Weighted clusters for the spin-1/2 ring-exchange model on the J₁–J₂ body-centred cubic lattice, J = (1, 0.4), K = −0.2

Spins 1/2 sit on the infinite J₁–J₂ body-centred cubic lattice. Its 3D cell has one site (A), and A(1,0,0) is A shifted by (1,0,0) cells. Each cell's seven bonds form two symmetry classes:
class 1, J₁ = 1: A–A(1,0,0), A–A(0,1,0), A–A(0,0,1), A–A(1,1,1) (first neighbours, making a connected net)
class 2, J₂ = 0.4: A–A(1,1,0), A–A(1,0,1), A–A(0,1,1) (second neighbours, making separate nets)
H = Σ J Sᵢ·Sⱼ + K Σ R counts each bond once, with K = −0.2 and ħ = 1. Each cell has a term R on the rings A–A(0,0,1)–A(0,1,1)–A(0,1,0), A–A(0,0,1)–A(1,0,1)–A(1,0,0), A–A(0,0,1)–A(1,1,2)–A(1,1,1), A–A(0,1,0)–A(1,1,0)–A(1,0,0), A–A(0,1,0)–A(1,2,1)–A(1,1,1) and A–A(1,0,0)–A(2,1,1)–A(1,1,1). It is the cyclic permutation of the four spins plus its inverse. Bound the ground-state energy per site, e.

Bounds are rounded outwards (lower ones down, upper ones up), and a tiny safety margin can shift even round values. Gaps and percentages come from the printed numbers.

Let c₁, c₂ be the means of ⟨S·S⟩ over each class and r that of ⟨R⟩ over the rings. Then e = 4c₁ + 1.2 c₂ − 1.2 r. One bond has S·S = −3/4, 1/4 at total spin 0, 1, with levels −0.75, 0.25 in class 1; −0.3, 0.1 in class 2. R lies between −2 and 2. Term by term, e ≥ −4 × 0.75 − 3 × 0.3 − 6 × 0.4 = −6.3000.

Any state bounds e from above. These repeat a unit along the given cell vectors, perhaps with commuting or disjoint gates on top, so that interval arithmetic can evaluate them on the infinite lattice.
optimized unit | repeated by | e ≤
one unentangled spin | (1,0,0) (0,1,0) (0,0,1) | −1.0999
one 14-site cluster | (2,3,2) (2,−1,0) (1,0,2) | −1.0999
one 14-site cluster joined by three 4-site and one 2-site gate | (2,3,2) (2,−1,0) (1,0,2) | −1.0999

For Anderson's cluster bound, spread one cell's total couplings, 4 for c₁, 1.2 for c₂ and −1.2 for r, over the matching terms in a cluster, to make an operator W. Averaged over its symmetry copies, ⟨W⟩ = e in the ground state, so e ≥ λ for its lowest eigenvalue λ. The weights can be tuned, and other terms added with weights that cancel over equivalent places, since neither changes that average. These are six of 46 clusters tried with tuned weights, each the best trade-off of bound and simplicity in its size range, except IV, picked as a weaker contrast:
I, a class-2 square with two of its 34 neighbours: A, A(1,1,0), A(1,0,−1), A(0,−1,−1), A(1,0,0), A(0,0,−1)
II, a tetrahedron with four of its 28 neighbours: A, A(1,0,0), A(0,0,−1), A(0,−1,−1), A(0,−1,0), A(1,1,0), A(1,0,−1), A(−1,−1,−1)
III, A with ten of its 14 neighbours: A, A(−1,0,0), A(0,1,0), A(0,0,1), A(−1,−1,−1), A(−1,−1,0), A(−1,0,−1), A(0,1,1), A(0,−1,0), A(0,0,−1), A(1,1,1)
IV, a class-2 bond with ten of its 22 neighbours: A, A(1,1,0), A(−1,−1,0), A(2,2,0), A(−1,0,0), A(0,−1,0), A(0,0,1), A(2,1,0), A(1,2,0), A(1,1,−1), A(−1,−1,−1), A(2,2,1)
V, a class-2 square with nine of its 34 neighbours: A, A(1,1,0), A(1,0,−1), A(0,−1,−1), A(0,0,−1), A(0,1,0), A(1,1,−1), A(−1,−1,−1), A(0,−1,−2), A(−1,0,−1), A(0,1,−1), A(0,0,−2), A(−1,−1,−2)
VI, a triangle with 13 of its 25 neighbours: A, A(1,0,0), A(0,0,−1), A(1,0,−1), A(1,1,0), A(0,−1,−1), A(1,0,1), A(−1,0,−1), A(−1,0,0), A(0,0,1), A(0,1,0), A(0,−1,0), A(1,1,1), A(−1,−1,−1), A(−1,−1,0), A(0,1,1)

The table has certified lower bounds on e, with the number of free weights in brackets. The gap is from a row's best bound to the best trial state's energy, relative to 0.7999, that state's depth below the infinite-temperature energy −0.3.
cluster | sites | bonds by class | equal weights | tuned weights | added pair terms | added four-site terms | gap | seconds
I | 6 | 8+5 | −3.2090 | −2.5655 (1) | none free | none free | 183% | 0.1
II | 8 | 12+8 | −2.5960 | −2.1940 (3) | none free | −2.1940 (12) | 137% | 0.4
III | 11 | 19+12 | −1.9750 | −1.7029 (9) | −1.6546 (13) | −1.5261 (121) | 53% | 12
IV | 12 | 16+11 | −3.2093 | −2.5649 (3) | −2.5643 (4) | −2.5643 (6) | 183% | 0.9
V | 13 | 24+16 | −1.8271 | −1.5443 (4) | −1.5197 (6) | −1.4134 (67) | 39% | 8
VI | 16 | 34+20 | −1.7652 | −1.3989 (27) | −1.3729 (46) | not run | 34% | 64
On VI, tuned weights close 55% of the gap from −1.7652 and added pair terms 3.9%. The 11 sites of III beat the 12 of IV by 1.0382.

Number the sites of V from 1 to 13. Each row's terms share its weight evenly.
for | terms | equal weight | mean in a ground state of that W | tuned weight
c₁ | 1–5, 2–5, 3–5, 4–5, 5–10, 5–11, 5–12, 5–13 | 4/3 | −0.212 | 3.611
c₁ | 1–6, 1–8, 2–6, 2–7, 3–7, 3–9, 4–8, 4–9, 6–10, 6–11, 7–11, 7–12, 8–10, 8–13, 9–12, 9–13 | 8/3 | −0.312 | 0.389
c₂ | 1–2, 1–4, 2–3, 3–4, 10–11, 10–13, 11–12, 12–13 | 0.6 | 0.095 | −0.352
c₂ | 1–10, 2–11, 3–12, 4–13 | 0.3 | 0.195 | 0.314
c₂ | 5–6, 5–7, 5–8, 5–9 | 0.3 | 0.097 | 1.238
r | 5–1–6–11, 5–11–7–3, 8–10–5–4, 9–4–5–12, 10–5–2–6, 12–5–2–7, 13–8–1–5, 13–9–3–5 | −0.8 | 0.587 | −1.063
r | 8–10–6–1, 9–12–7–3, 11–6–2–7, 13–8–4–9 | −0.4 | 0.966 | −0.137
Equal weights let r be 0.587 on 5–1–6–11 but 0.966 on the equivalent 8–10–6–1. Tuning gives these two terms the weights −0.13 and −0.034, and both means become 0.673 in a mixture of the tuned W's lowest states. For total Sᶻ = 3/2, 5/2, 7/2, 9/2, 11/2, W's lowest levels are −1.5443, −1.5443, −1.5443, −1.5272, −1.5110, and no other sector goes below the least of them. With these rounded weights, interval Cholesky factorization proves W ≥ −1.5443, so e ≥ −1.5443.

That optimum still tells apart operators that the lattice makes equivalent. Added terms equalize the set below.
added terms | mean beforehand | weight
S·S on 1–3, 2–4, 10–12, 11–13 | 0.143 | −0.78
S·S on 1–11, 1–13, 2–10, 2–12, 3–11, 3–13, 4–10, 4–12 | 0.193 | 0.85
S·S on 6–7, 6–8, 7–9, 8–9 | 0.144 | −0.07
The seven earlier weights are now 3.52, 0.48, −0.27, 0.26, 1.21, −1.07, −0.13. With this rounding, W ≥ −1.5203, so e ≥ −1.5203, a gain of 0.024. The table's −1.5197 comes from a separate certificate, with the weights tuned to seven decimals.

The best lower bound is the table's entry for VI with added pair terms, whose certificate isn't printed. So −1.3729 ≤ e ≤ −1.0999.
uncertified mean | optimum of cluster VI | best trial state | difference × coefficient in e
c₁ | −0.2006 | 0.2500 | 1.8024
c₂ | 0.0616 | 0.2500 | 0.2261
r | 0.5370 | 2.0000 | −1.7556
The last column adds up to 0.2729, which differs from cluster VI's gap of 0.2730 owing to rounding.

Retuning cluster V, without added terms, at other values of K gives these bounds, beside its uncertified means:
K | e ≥ | c₁ | c₂ | r
−0.8 | −8.3001 | 0.25 | 0.25 | 2.00
−0.6 | −5.9001 | 0.25 | 0.25 | 2.00
−0.4 | −3.5001 | 0.25 | 0.25 | 2.00
0 | −0.9520 | −0.31 | 0.23 | 0.10
0.2 | −1.7468 | −0.12 | −0.09 | −0.98
0.6 | −4.1112 | −0.12 | −0.08 | −0.99
Used as a trial state at another K, the original ground state has energy e + (6r)(K + 0.2), which can't be below that row's bound. Since e ≤ −1.0999, K = 0 gives r ≥ (−0.9520 + 1.0999)/1.2 ≥ 0.123.